Casimir inequalities for a spin-(½, ½, ½, 2, ½) Heisenberg strip with five sites, two triangles and two squares per cell

Each cell n ∈ ℤ has spins aₙ, bₙ, cₙ, dₙ and fₙ of lengths ½, ½, ½, 2 and ½ (ħ = 1), and

H = Σₙ [aₙ·bₙ + bₙ·cₙ + 2 (aₙ·cₙ + aₙ·dₙ + cₙ·dₙ + bₙ·fₙ + fₙ·bₙ₊₁) + dₙ·fₙ].

Bound the ground-state energy per cell, e, in exact rationals by adding angular momenta.

Bounds and percentage ranges are rounded outwards (lower ends down, upper ends up). The gap and percentages come from the printed bounds.

Averaged over n, let x = ⟨aₙ·bₙ + bₙ·cₙ⟩/2, y = ⟨aₙ·cₙ⟩, z = ⟨aₙ·dₙ + cₙ·dₙ⟩/2, u = ⟨bₙ·fₙ⟩, v = ⟨dₙ·fₙ⟩ and w = ⟨fₙ·bₙ₊₁⟩, so that e = 2x + 2y + 4z + 2u + v + 2w. A block here is two groups of spins, with one coupling inside each and one between them. The pairs in a group of total length A add up to [A(A + 1) − Σs(s + 1)]/2, and groups of lengths A ≥ B have a scalar product in [−B(A + 1), AB]. A block's lowest level, averaged over its images under the lattice's symmetries, is a linear inequality on the means, and a linear program combines these.

Single bonds give x ≥ −3/4, y ≥ −3/4, z ≥ −3/2, u ≥ −3/4, v ≥ −3/2 and w ≥ −3/4, so e ≥ −3/2 − 3/2 − 6 − 3/2 − 3/2 − 3/2 = −27/2 = −13.5.

Blocks of three spins:
- c₁·(b₁ + d₁) ≥ −½×(5/2 + 1), so x + z ≥ −7/4 (the last optimum had −9/4).
- With a₁ + c₁ of length 0 or 1, d₁·(a₁ + c₁) + 3 a₁·c₁ is at least 0 − 9/4 = −9/4 or −3 + 3/4 = −9/4, so 3y + 2z ≥ −9/4 (was −21/4).
- f₁·(b₁ + d₁) ≥ −½×(5/2 + 1), so u + v ≥ −7/4 (was −9/4).
- f₁·(b₁ + b₂) ≥ −½×(1 + 1), so u + w ≥ −1 (was −3/2).
- f₁·(d₁ + b₂) ≥ −½×(5/2 + 1), so v + w ≥ −7/4 (was −9/4).
Then e = 2(x + z) + (2/3)(3y + 2z) + (2/3)z + (1/2)(u + v) + (3/2)(u + w) + (1/2)(v + w) ≥ −7/2 − 3/2 − 1 − 7/8 − 3/2 − 7/8 = −37/4 = −9.25. An optimal point is x = −1/4, y = 1/4, z = −3/2, u = −1/2, v = −5/4, w = −1/2.

Blocks of four spins:
- f₁·(b₁ + d₁ + b₂) ≥ −½×(3 + 1), so u + v + w ≥ −2 (was −9/4).
Then e = 2(x + z) + (2/3)(3y + 2z) + (2/3)z + (u + v + w) + (u + w) ≥ −7/2 − 3/2 − 1 − 2 − 1 = −9. An optimal point is x = −1/4, y = 1/4, z = −3/2, u = −3/4, v = −1, w = −1/4. Such blocks of five or six gain nothing in x, y, z, u, v and w alone.

All two-group blocks of up to six among seven consecutive spins (ordered a₁, b₁, c₁, d₁, f₁, a₂, …), with 22 unknowns, stay at −9.

From above, take products of blocks in which two groups at full length are coupled to their least total spin. The projection theorem gives the moments, and a bond between blocks has their product. Periods of 1 and 2 cells were searched.
- Single spins, repeated every cell: point a₁, c₁, f₁ up and b₁, d₁ down. Then x = −1/4, y = 1/4, z = −1, u = −1/4, v = −1 and w = −1/4, so e ≤ −6.
- Pairs, repeated every cell: couple d₁ with c₁ to total spin 3/2, pointing down, so that ⟨c₁·d₁⟩ = −3/2, ⟨dᶻ₁⟩ = −9/5 and ⟨cᶻ₁⟩ = 3/10; point a₁, f₁ up and b₁ down. Then x = (−1/4 − 3/20)/2 = −1/5, y = 3/20, z = (−3/2 − 9/10)/2 = −6/5, u = −1/4, v = −9/10 and w = −1/4, so e ≤ −34/5 = −6.8.
- Up to five spins, repeated every cell: couple b₁ + d₁ (spin 5/2) with a₁ + c₁ + f₁ (spin 3/2) to total spin 1, pointing up, so that, for example, ⟨a₁·b₁⟩ = −7/20, ⟨a₁·d₁⟩ = −7/5, ⟨bᶻ₁⟩ = 7/20, ⟨dᶻ₁⟩ = 7/5 and ⟨aᶻ₁⟩ = −1/4. Then x = −7/20, y = 1/4, z = −7/5, u = −7/20, v = −7/5 and w = −7/80, so e ≤ −323/40 = −8.075.

Numerically, locally translation-invariant density matrices on 9 spins certify e ≥ −8.518 (1 s for the best cluster tried), and a matrix-product state of bond dimension 32 certifies e ≤ −8.451 (0.7 s). The gap between the rational bounds −9 and −323/40 is 0.925, about 11% of |e| ≈ 8.451. By the numerical bounds, the rational lower bound's own error is 52 to 60% of that gap.

The matrix-product state has x = −0.236, y = 0.250, z = −1.471, u = −0.383, v = −1.179 and w = −0.325 (uncertified). Its excess over −9 is the sum of each inequality's slack times its multiplier:

inequality | slack | multiplier | product
x + z ≥ −7/4 | 0.043 | 2 | 0.086
3y + 2z ≥ −9/4 | 0.058 | 2/3 | 0.039
z ≥ −3/2 | 0.029 | 2/3 | 0.019
u + v + w ≥ −2 | 0.113 | 1 | 0.113
u + w ≥ −1 | 0.292 | 1 | 0.292

These products, from the rounded means, add up to 0.549.

With coupling J on the y, z, u and w bonds, e = 2x + Jy + 2Jz + Ju + v + Jw. Other blocks then matter too:
- b₁·(a₁ + c₁) ≥ −½×(1 + 1), so x ≥ −1/2.
- (a₁ + b₁ + c₁)² ≥ 3/4 (spin ½ or more) puts its three pairs' sum at or above (3/4 − 3×3/4)/2, so 2x + y ≥ −3/4.
- With a₁ + c₁ of length 0 or 1, 2 (a₁ + c₁)·(b₁ + d₁) + 7 a₁·c₁ is at least 0 − 21/4 = −21/4 or −7 + 7/4 = −21/4, so 4x + 7y + 4z ≥ −21/4.

J | optimal x, y, z, u, v, w | e ≥
0 to 1 | −1/2, 1/4, −5/4, −1/4, −3/2, −1/4 | −5/2 − (11/4)J
1 to 4 | −1/4, 1/4, −3/2, −1/4, −1, −3/4 | −3/2 − (15/4)J